Two bosons in a one-dimensional trap with a point barrier

Two identical bosons A of mass 1 move on a continuous line, each in a harmonic trap with ħ = ω = 1, at whose centre sits a fixed point barrier B. Pairs repel by gδ(x − x′), with g(AA) = 3 and g(AB) = 1. E is the lowest level of odd parity.

Bounds are rounded outwards (lower ones down, upper ones up). Gaps come from the printed numbers.

In mass-scaled coordinates this is a plane oscillator, where a pair of reduced mass μ makes a δ line of strength γ = g√μ: 3√(1/2) = 2.1213 for AA and 1√1 = 1.0000 for AB. Each ordering fills a wedge of angle φ, with cos²φ = (1/2) × 1/1² = 1/2 (45.00°) for AAB and φ = 90° for ABA. Free levels are 2, 4, 4, 6, 6, 6, 8, 8, …, and hard cores on all three pairs give 1 + 180°/45.00° in AAB, so 2 ≤ E ≤ 5.

In the free state with (1, 0) quanta along and across AA, √π V = 2.1213 + 2 × 1.0000 × 1/2 ≈ 3.121, so first order estimates 2 + 3.121/√π = 3.761.

Weinstein weakens each line by letting it act on only n Hermite modes. With G their free resolvent, each negative eigenvalue of 1/γ + G(ε) is a level lifted above ε. Take ε = 3.08 and the mode x exp(−x²/2), which leaves 1.58 for the motion across. On one line G = Γ(−0.54)/2Γ(−0.04) = 0.0696. Between lines whose directions differ by θ, √π G = Σⱼ C(2j, j) 4⁻ʲ cos²ʲ⁻¹θ (cos²θ − 2j sin²θ)/(2j + 2 − ε):
AA and AB, θ = 45.00°: √(1/2) × [−1/1.08 − (1/4)/0.92 − (9/32)/2.92 − (25/128)/4.92 − (245/2048)/6.92 + …], so the whole series gives G = −0.5447
AB and the other AB, θ = 180° − 90.00°: G = 0 at a right angle.
On AA and the normalized sum of the AB modes (whose coupling to AA gains √2), 1/γ + G = [[0.4714 + 0.0696, −0.7703], [−0.7703, 1.0000 + 0.0696 + 0]], with eigenvalues −0.0091 and 1.62. Of one free level under 3.08, none can stay, so E ≥ 3.08. At 3.13, [[0.584, −0.757], [−0.757, 1.112]] lifts zero of one, too few.

Rayleigh–Ritz with polynomials in each wedge's polar coordinates gives upper bounds. Gaps are relative to the shift from 2, about 1.16.
n | trial functions | lower | upper | gap | time
1 | 4 | 3.08 | 3.40 | 28% | 70 ms
2 | 12 | 3.1554 | 3.1627 | 0.63% | 80 ms
4 | 40 | 3.15938 | 3.15983 | 0.039% | 0.096 s
8 | 84 | 3.159763 | 3.159821 | 0.0050% | 0.15 s
16 | 180 | 3.1598117 | 3.1598202 | 0.00073% | 0.39 s
32 | 288 | 3.1598187 | 3.1598202 | 0.00013% | 0.97 s
So 3.1598187 ≤ E ≤ 3.1598202. Eight modes give 2.392 without AA (whose trial ⟨V⟩ is 0.354) and 2.599 without AB (whose trial ⟨V⟩ is 0.399).

The same methods enclose the other low levels of this symmetry.
level | free | bounds (lower at n = 8) | all cores hard
second | 4 | [4.593612, 4.593614] | 1 + 360°/90.00° ≈ 5.000 in ABA
third | 4 | [5.05237, 5.05258] | 3 + 180°/45.00° ≈ 7.000 in AAB
fourth | 6 | [6.536050, 6.536054] | 3 + 360°/90.00° ≈ 7.000 in ABA
fifth | 6 | [6.858112, 6.858113] | 5 + 180°/45.00° ≈ 9.000 in AAB
sixth | 6 | [6.97330, 6.97382] | 1 + 360°/45.00° ≈ 9.000 in AAB

Scaling all couplings:
g(AA), g(AB) | lower at n = 16 | upper
0.3, 0.1 | 2.1677640 | 2.1677641
1.5, 0.5 | 2.7018564 | 2.7018594
6, 2 | 3.709955 | 3.709967
30, 10 | 4.6527866 | 4.6527883